An entropy bound for a polygonal well

(a) A particle in the plane has H = −∇² + N (ħ²/2m = 1), where N = max[−2x − y, 2x − 2y, 2x − y, 3y − 2x]. Enclose its lowest energy E₀.
(b) As in (a), with N = max[3y − 2x, −2x − y, 2x − 2y, 3x − y].
(c) As in (a), with N = max[3y − 2x, −2x − y, 2x − 2y, 6x − y].

Bounds are rounded outwards (lower ones down, upper ones up). Percentage gaps come from the rounded numbers as printed.

(a) Cut the polygon N ≤ 1 into triangles from the origin. The polygon's sides are
  −2x − y = 1 from (−1/2, 0) to (−1/6, −2/3): area 1/6, |∇N|² = 5
  2x − 2y = 1 from (−1/6, −2/3) to (1/2, 0): area 1/6, |∇N|² = 8
  2x − y = 1 from (1/2, 0) to (1, 1): area 1/4, |∇N|² = 5
  3y − 2x = 1 from (1, 1) to (−1/2, 0): area 1/4, |∇N|² = 13
So its area is A = 1/6 + 1/6 + 1/4 + 1/4 = 5/6, and |∇N|² has the mean μ = (5/6 + 4/3 + 5/4 + 13/4)/(5/6) = 8.

The logarithmic Sobolev inequality and Gibbs's principle give βE₀ ≥ 2 + ln(πβ/Z) for every β > 0, where Z = ∫exp(−βN) = 2A/β². The best β makes the right side 3. The logarithmic Sobolev bound is E₀ ≥ 3(π/(2eA))^(1/3) = 3(3π/(5e))^(1/3) > 2.65.

The state exp(−aN²/2) has the energy μa + √(π/(4a)). The best width of the trial state gives E₀ ≤ 3(πμ/16)^(1/3) = 3(π/2)^(1/3) < 3.49.

So 2.65 ≤ E₀ ≤ 3.49, a gap of 24% of the upper bound. A grid gives about 2.93 (uncertified).

(b) The polygon's sides are
  3y − 2x = 1 from (4/7, 5/7) to (−1/2, 0): area 5/28, |∇N|² = 13
  −2x − y = 1 from (−1/2, 0) to (−1/6, −2/3): area 1/6, |∇N|² = 5
  2x − 2y = 1 from (−1/6, −2/3) to (1/4, −1/4): area 5/48, |∇N|² = 8
  3x − y = 1 from (1/4, −1/4) to (4/7, 5/7): area 9/56, |∇N|² = 10
So its area is A = 5/28 + 1/6 + 5/48 + 9/56 = 205/336, and |∇N|² has the mean μ = (65/28 + 5/6 + 5/6 + 45/28)/(205/336) = 376/41.

The logarithmic Sobolev bound is E₀ ≥ 3(π/(2eA))^(1/3) = 3(168π/(205e))^(1/3) > 2.94.

The best width of the trial state gives E₀ ≤ 3(πμ/16)^(1/3) = 3(47π/82)^(1/3) < 3.65.

So 2.94 ≤ E₀ ≤ 3.65, a gap of 19% of the upper bound. A grid gives about 3.15 (uncertified).

(c) The polygon's sides are
  3y − 2x = 1 from (1/4, 1/2) to (−1/2, 0): area 1/8, |∇N|² = 13
  −2x − y = 1 from (−1/2, 0) to (−1/6, −2/3): area 1/6, |∇N|² = 5
  2x − 2y = 1 from (−1/6, −2/3) to (1/10, −2/5): area 1/15, |∇N|² = 8
  6x − y = 1 from (1/10, −2/5) to (1/4, 1/2): area 3/40, |∇N|² = 37
So its area is A = 1/8 + 1/6 + 1/15 + 3/40 = 13/30, and |∇N|² has the mean μ = (13/8 + 5/6 + 8/15 + 111/40)/(13/30) = 173/13.

The logarithmic Sobolev bound is E₀ ≥ 3(π/(2eA))^(1/3) = 3(15π/(13e))^(1/3) > 3.30.

The best width of the trial state gives E₀ ≤ 3(πμ/16)^(1/3) = 3(173π/208)^(1/3) < 4.14.

So 3.30 ≤ E₀ ≤ 4.14, a gap of 20% of the upper bound. A grid gives about 3.54 (uncertified).